A lower bound worked in full for H₂CSCH₂ with C1–S at 2.4 Å, (4e, 4o)

The model geometry is planar C2v, with these bond lengths in Å: each C–S 1.63; C1–H1, C2–H4 1.08; C1–H2, C2–H3 1.09. Angles: C2–S–C1 116°, H1–C1–S 116°, H2–C1–S 124°. Dihedral: C2–S–C1–H1 180°. From there C1–S is set to 2.4 Å, the pieces moving rigidly. H is the Coulomb Hamiltonian of 4 electrons in the 4 natural orbitals of a ¹A′ CASSCF/def2-SVP solution, with 14 inner orbitals (12 a′, 2 a″) kept full.

Orbitals (Cs labels; main atomic weights):
1 (a′): σ(C1–S); S 3p 52%, C1 2p 35%
2 (a″): mixed π; C1 2p 53%, C2 2p 40%
3 (a″): π*(C–S); C1 2p 46%, C2 2p 40%
4 (a′): σ*(C1–S); S 3p 41%, C1 2p 38%

With E_pq = Σ_σ a†_pσ a_qσ, and leaving out the constant energy of the nuclei and inner orbitals, H = Σ h_pq E_pq + ½ Σ (pq|rs)(E_pq E_rs − δ_qr E_ps). The integrals below, rounded to whole millihartrees (mEh), define this finite model, whose lower bounds say nothing about the continuum. Those not related to them by permutation symmetry are zero.
h₁₁ = −1441, h₂₂ = −1132, h₃₃ = −1081, h₄₄ = −1240, h₁₄ = −105, h₂₃ = 157
(11|11) = 424, (22|22) = 335, (33|33) = 335, (44|44) = 450, (11|22) = 302, (11|33) = 302, (11|44) = 426, (22|33) = 333, (22|44) = 319, (33|44) = 320
(12|12) = 15, (13|13) = 11, (14|14) = 146, (23|23) = 171, (24|24) = 15, (34|34) = 16
(11|14) = 31, (11|23) = −58, (12|13) = −9, (12|24) = 12, (12|34) = −15, (13|24) = −12, (13|34) = 9, (14|22) = 51, (14|23) = −103, (14|33) = 36, (14|44) = 52, (22|23) = −33, (23|33) = −18, (23|44) = −76, (24|34) = −12

Enclose its lowest singlet energy E by a trial state and a certificate short enough to check.

Energy bounds are rounded outwards (lower ones down, upper ones up), and floors on eigenvalues and the certificate's constant are rounded down. Gaps come from the printed energies.

The determinant Φ with occupations |2200⟩ has E₀ = 2h₁₁ + 2h₂₂ + (11|11) + (22|22) + 4(11|22) − 2(12|12) = −3209. These orthogonal functions have its spin:
E₃₂²Φ/2, with coupling to Φ (23|23) = 171, lies −2h₂₂ + 2h₃₃ − (22|22) + (33|33) − 4(11|22) + 4(11|33) + 2(12|12) − 2(13|13) = 110 above it
E₄₁²Φ/2, with coupling to Φ (14|14) = 146, lies −2h₁₁ + 2h₄₄ − (11|11) + (44|44) − 4(11|22) + 4(22|44) + 2(12|12) − 2(24|24) = 496 above it
E₃₁²E₄₂²Φ/4, with coupling to Φ 0
On Φ and these, H − E₀ has the lower triangle [0; 171, 110; 146, 0, 496; 0, 146, 171, 600]. The coefficients 1, −0.73, −0.27, 0.2 give E ≤ −3209 − 270.8226/1.6458 ≤ −3373.55. Full CI, which is numerically exact, gives E ≤ −3383.518, so the correlation energy E₀ − E is 174.518 mEh.

On 4 electrons, H is a sum over pairs of K = (h + h′)/3 + v, where h and h′ act on the pair's two electrons and v is their repulsion. A singlet has on average 3 singlet and 3 triplet pairs. Each costs at least K's lowest eigenvalue for its spin (the D condition). The normalized pair 11 has 2×(−1441)/3 + 424 = −536.7, and 12 has (−1441 − 1132)/3 + 302 ± 15. Here are K's blocks, as rounded lower triangles, each with a floor on its eigenvalues that was proved by exact elimination.
Singlet 11, 14, 22, 23, 33, 44: [−536.7; −5.7, −321.7; 15.0, 17.0, −419.7; −12.7, −27.0, 27.3, −233.7; 11.0, 12.7, 171.0, 48.6, −385.7; 146.0, 24.0, 15.0, −17.0, 16.0, −376.7] ≥ −624.5
Singlet 12, 13, 24, 34: [−540.7; −14.7, −527.7; 28.0, −118.0, −456.7; −115.0, 10.0, −35.7, −437.7] ≥ −618.9
Triplet 12, 13, 24, 34: [−570.7; 3.3, −549.7; −4.0, 88.0, −486.7; 91.0, 8.0, −11.7, −469.7] ≥ −624.8
Triplet 14, 23: [−613.7; −3.0, −575.7] ≥ −614.0
So E ≥ −3×624.5 − 3×624.8 = −3747.9, a gap of 209% of the correlation energy.

Holes give the Q condition. The full shell has the Fock elements F₁₁ = −1441 + 424 + 2×302 − 15 + 2×302 − 11 + 2×426 − 146 = 871, F₂₂ = −1132 + 335 + 2×302 − 15 + 2×333 − 171 + 2×319 − 15 = 910, F₃₃ = −1081 + 335 + 2×302 − 11 + 2×333 − 171 + 2×320 − 16 = 966, F₄₄ = −1240 + 450 + 2×426 − 146 + 2×319 − 15 + 2×320 − 16 = 1163, F₁₄ = 131 and F₂₃ = −141, and the energy tr(h + F) = −984. Its 4 holes have −F for h and the same repulsion, and form 3 singlet and 3 triplet pairs.
Singlet 11, 14, 22, 23, 33, 44: [−156.7; −17.9, −106.0; 15.0, 17.0, −271.7; −12.7, −27.0, 19.8, −121.3; 11.0, 12.7, 171.0, 41.0, −309.0; 146.0, 11.8, 15.0, −17.0, 16.0, −325.3] ≥ −463.5
Singlet 12, 13, 24, 34: [−276.7; −20.0, −299.3; 19.3, −118.0, −357.0; −115.0, 1.3, −41.0, −373.7] ≥ −475.4
Triplet 12, 13, 24, 34: [−306.7; −2.0, −321.3; 4.7, 88.0, −387.0; 91.0, 16.7, −17.0, −405.7] ≥ −477.6
Triplet 14, 23: [−398.0; −3.0, −463.3] ≥ −463.5
So E ≥ −984 − 3×475.4 − 3×477.6 = −3843.0, a gap of 263%.

Subtracting squares first does better. Let γ_pq = ⟨E_pq⟩ and Γ_pq,rs = Σ_στ ⟨a†_pσ a†_qτ a_sτ a_rσ⟩ = Γ_qp,sr = Γ_rs,pq in a real state, so that ⟨H⟩ = Σ h_pq γ_pq + ½ Σ (pr|qs) Γ_pq,rs. ‖B‖² is ⟨B†B⟩ summed over any spin components, P†_pq = a†_p↑a†_q↓ + a†_q↑a†_p↓ (one term if p = q), and σ_pq = a†_p σ a_q with Pauli's matrices.
s₁ = ‖E₁₄ − 0.78E₂₃ − 0.66E₃₂ + 0.35E₄₁‖² = 0.1225γ₁₁ + 0.4356γ₂₂ + 0.6084γ₃₃ + γ₄₄ + 1.1225Γ₁₄,₄₁ + 1.044Γ₂₃,₃₂ + 0.7Γ₁₁,₄₄ − 1.866Γ₁₂,₄₃ − 2.022Γ₁₃,₄₂ + 1.0296Γ₂₂,₃₃
s₂ = ‖E₁₄ + 0.31E₄₁ + 0.29E₂₂ − 0.28E₁₁‖² = 0.1745γ₁₁ + 0.0841γ₂₂ + γ₄₄ − 0.56γ₁₄ + 0.0784Γ₁₁,₁₁ − 0.1624Γ₁₂,₁₂ + 1.0961Γ₁₄,₄₁ + 0.0841Γ₂₂,₂₂ − 0.7336Γ₁₁,₁₄ + 0.62Γ₁₁,₄₄ + 0.7598Γ₁₂,₄₂
s₃ = ‖E₁₃ − 0.98E₁₂ + 0.39E₄₃‖² = 0.9604γ₂₂ + 1.1521γ₃₃ − 1.96γ₂₃ + 0.9604Γ₁₂,₂₁ + Γ₁₃,₃₁ + 0.1521Γ₃₄,₄₃ − 1.96Γ₁₂,₃₁ − 0.7644Γ₁₃,₂₄ + 0.78Γ₁₃,₃₄
s₄ = ‖σ₁₁‖² = 3γ₁₁ − 3Γ₁₁,₁₁
s₅ = ‖P†₁₁ + 0.3P†₄₄ + 0.12P†₂₂ + 0.09P†₃₃‖² = 1.1125 − γ₁₁ − 0.0144γ₂₂ − 0.0081γ₃₃ − 0.09γ₄₄ + 0.5Γ₁₁,₁₁ + 0.0072Γ₂₂,₂₂ + 0.00405Γ₃₃,₃₃ + 0.045Γ₄₄,₄₄ + 0.12Γ₁₁,₂₂ + 0.09Γ₁₁,₃₃ + 0.3Γ₁₁,₄₄ + 0.0108Γ₂₂,₃₃ + 0.036Γ₂₂,₄₄ + 0.027Γ₃₃,₄₄
s₆ = ‖E₂₂ − 0.97E₁₁ + 0.96E₃₃ − 0.92E₄₄‖² = 0.9409γ₁₁ + γ₂₂ + 0.9216γ₃₃ + 0.8464γ₄₄ + 0.9409Γ₁₁,₁₁ − 1.94Γ₁₂,₁₂ − 1.8624Γ₁₃,₁₃ + 1.7848Γ₁₄,₁₄ + Γ₂₂,₂₂ + 1.92Γ₂₃,₂₃ − 1.84Γ₂₄,₂₄ + 0.9216Γ₃₃,₃₃ − 1.7664Γ₃₄,₃₄ + 0.8464Γ₄₄,₄₄
s₇ = ‖P†₂₂ + 0.56P†₃₃ − 0.15P†₁₁ − 0.07P†₄₄‖² = 1.341 − 0.0225γ₁₁ − γ₂₂ − 0.3136γ₃₃ − 0.0049γ₄₄ + 0.01125Γ₁₁,₁₁ + 0.5Γ₂₂,₂₂ + 0.1568Γ₃₃,₃₃ + 0.00245Γ₄₄,₄₄ − 0.15Γ₁₁,₂₂ − 0.084Γ₁₁,₃₃ + 0.0105Γ₁₁,₄₄ + 0.56Γ₂₂,₃₃ − 0.07Γ₂₂,₄₄ − 0.0392Γ₃₃,₄₄
s₈ = ‖E₁₃ + 0.81E₁₂ − 0.53E₄₃‖² = 0.6561γ₂₂ + 1.2809γ₃₃ + 1.62γ₂₃ + 0.6561Γ₁₂,₂₁ + Γ₁₃,₃₁ + 0.2809Γ₃₄,₄₃ + 1.62Γ₁₂,₃₁ − 0.8586Γ₁₃,₂₄ − 1.06Γ₁₃,₃₄
s₉ = ‖E₂₃ + 0.95E₁₄ + 0.31E₃₂ + 0.09E₄₁‖² = 0.0081γ₁₁ + 0.0961γ₂₂ + γ₃₃ + 0.9025γ₄₄ + 0.9106Γ₁₄,₄₁ + 1.0961Γ₂₃,₃₂ + 0.171Γ₁₁,₄₄ + 0.769Γ₁₂,₄₃ + 1.9558Γ₁₃,₄₂ + 0.62Γ₂₂,₃₃

In ⟨H⟩ − 98s₁ − 13s₂ − 7.2s₃ − 28.1s₄ − 191.6s₅ − 8s₆ − 42s₇ − 2.9s₈ − 2s₉, these coefficients change:
constant: −1.1125×191.6 − 1.341×42 ≥ −269.48
γ₁₁: −1441 − 0.1225×98 − 0.1745×13 − 3×28.1 + 191.6 − 0.9409×8 + 0.0225×42 − 0.0081×2 ≈ −1354.57
γ₂₂: −1132 − 0.4356×98 − 0.0841×13 − 0.9604×7.2 + 0.0144×191.6 − 8 + 42 − 0.6561×2.9 − 0.0961×2 ≈ −1148.03
γ₃₃: −1081 − 0.6084×98 − 1.1521×7.2 + 0.0081×191.6 − 0.9216×8 + 0.3136×42 − 1.2809×2.9 − 2 ≈ −1147.28
γ₄₄: −1240 − 98 − 13 + 0.09×191.6 − 0.8464×8 + 0.0049×42 − 0.9025×2 ≈ −1342.13
γ₁₄: −210 + 0.56×13 = −202.72
γ₂₃: 314 + 1.96×7.2 − 1.62×2.9 ≈ 323.41
Γ₁₁,₁₁: 212 − 0.0784×13 + 3×28.1 − 0.5×191.6 − 0.9409×8 − 0.01125×42 ≈ 191.48
Γ₁₂,₁₂: 302 + 0.1624×13 + 1.94×8 ≈ 319.63
Γ₁₂,₂₁: 15 − 0.9604×7.2 − 0.6561×2.9 ≈ 6.18
Γ₁₃,₁₃: 302 + 1.8624×8 ≈ 316.9
Γ₁₃,₃₁: 11 − 7.2 − 2.9 = 0.9
Γ₁₄,₁₄: 426 − 1.7848×8 ≈ 411.72
Γ₁₄,₄₁: 146 − 1.1225×98 − 1.0961×13 − 0.9106×2 ≈ 19.92
Γ₂₂,₂₂: 167.5 − 0.0841×13 − 0.0072×191.6 − 8 − 0.5×42 ≈ 136.03
Γ₂₃,₂₃: 333 − 1.92×8 = 317.64
Γ₂₃,₃₂: 171 − 1.044×98 − 1.0961×2 ≈ 66.5
Γ₂₄,₂₄: 319 + 1.84×8 = 333.72
Γ₃₃,₃₃: 167.5 − 0.00405×191.6 − 0.9216×8 − 0.1568×42 ≈ 152.77
Γ₃₄,₃₄: 320 + 1.7664×8 ≈ 334.13
Γ₃₄,₄₃: 16 − 0.1521×7.2 − 0.2809×2.9 ≈ 14.09
Γ₄₄,₄₄: 225 − 0.045×191.6 − 0.8464×8 − 0.00245×42 ≈ 209.5
Γ₁₁,₁₄: 62 + 0.7336×13 ≈ 71.54
Γ₁₁,₂₂: 15 − 0.12×191.6 + 0.15×42 ≈ −1.69
Γ₁₁,₃₃: 11 − 0.09×191.6 + 0.084×42 ≈ −2.72
Γ₁₁,₄₄: 146 − 0.7×98 − 0.62×13 − 0.3×191.6 − 0.0105×42 − 0.171×2 ≈ 11.08
Γ₁₂,₃₁: −18 + 1.96×7.2 − 1.62×2.9 ≈ −8.59
Γ₁₂,₄₂: 102 − 0.7598×13 ≈ 92.12
Γ₁₂,₄₃: −206 + 1.866×98 − 0.769×2 = −24.67
Γ₁₃,₂₄: −30 + 0.7644×7.2 + 0.8586×2.9 ≈ −22.01
Γ₁₃,₃₄: 18 − 0.78×7.2 + 1.06×2.9 ≈ 15.46
Γ₁₃,₄₂: −206 + 2.022×98 − 1.9558×2 ≈ −11.76
Γ₂₂,₃₃: 171 − 1.0296×98 − 0.0108×191.6 − 0.56×42 − 0.62×2 ≈ 43.27
Γ₂₂,₄₄: 15 − 0.036×191.6 + 0.07×42 ≈ 11.04
Γ₃₃,₄₄: 16 − 0.027×191.6 + 0.0392×42 ≈ 12.47
Sharing each, unrounded, among its equal moments gives new integrals, and a new K.
Singlet 11, 14, 22, 23, 33, 44: [−520.09; 2.80, −467.25; −1.69, 16.97, −493.30; −12.73, −27.00, 29.56, −380.97; −2.72, 12.73, 43.27, 50.77, −459.32; 11.08, 25.76, 11.04, −16.97, 12.47, −475.74] ≥ −523.75
Singlet 12, 13, 24, 34: [−508.39; −8.39, −516.15; 24.27, −16.88, −481.33; −24.34, 9.94, −34.10, −481.58] ≥ −523.87
Triplet 12, 13, 24, 34: [−520.75; 0.20, −517.95; −0.27, −5.13, −511.33; 0.34, 5.52, −10.10, −509.76] ≥ −520.80
Triplet 14, 23: [−507.10; −3.00, −513.96] ≥ −515.09
So E ≥ −269.48 − 3×523.87 − 3×520.80 = −3403.49, a gap of 11%, and with the short trial state −3403.49 ≤ E ≤ −3373.55.

What each square buys, with the weights optimized afresh each time:
square | E ≥ with those up to it | E ≥ with all but it
s₁ | −3536.8 | −3711
s₂ | −3512.8 | −3408.8
s₃ | −3485.7 | −3417.0
s₄ | −3480.6 | −3473.5
s₅ | −3443.2 | −3451.5
s₆ | −3415.1 | −3429.5
s₇ | −3405.0 | −3414.3
s₈ | −3403.3 | −3405.0
s₉ | −3403.0 | −3403.3

A semidefinite program over all squares of aa, a†a† and a†a (DQG) certifies −3388.04 (a gap of 2.6%, in 0.04 s). Adding T1 and T2′, the sums of two squares of cubic operators whose three-electron terms cancel, gives −3383.703 (a gap of 0.11%, in 0.1 s).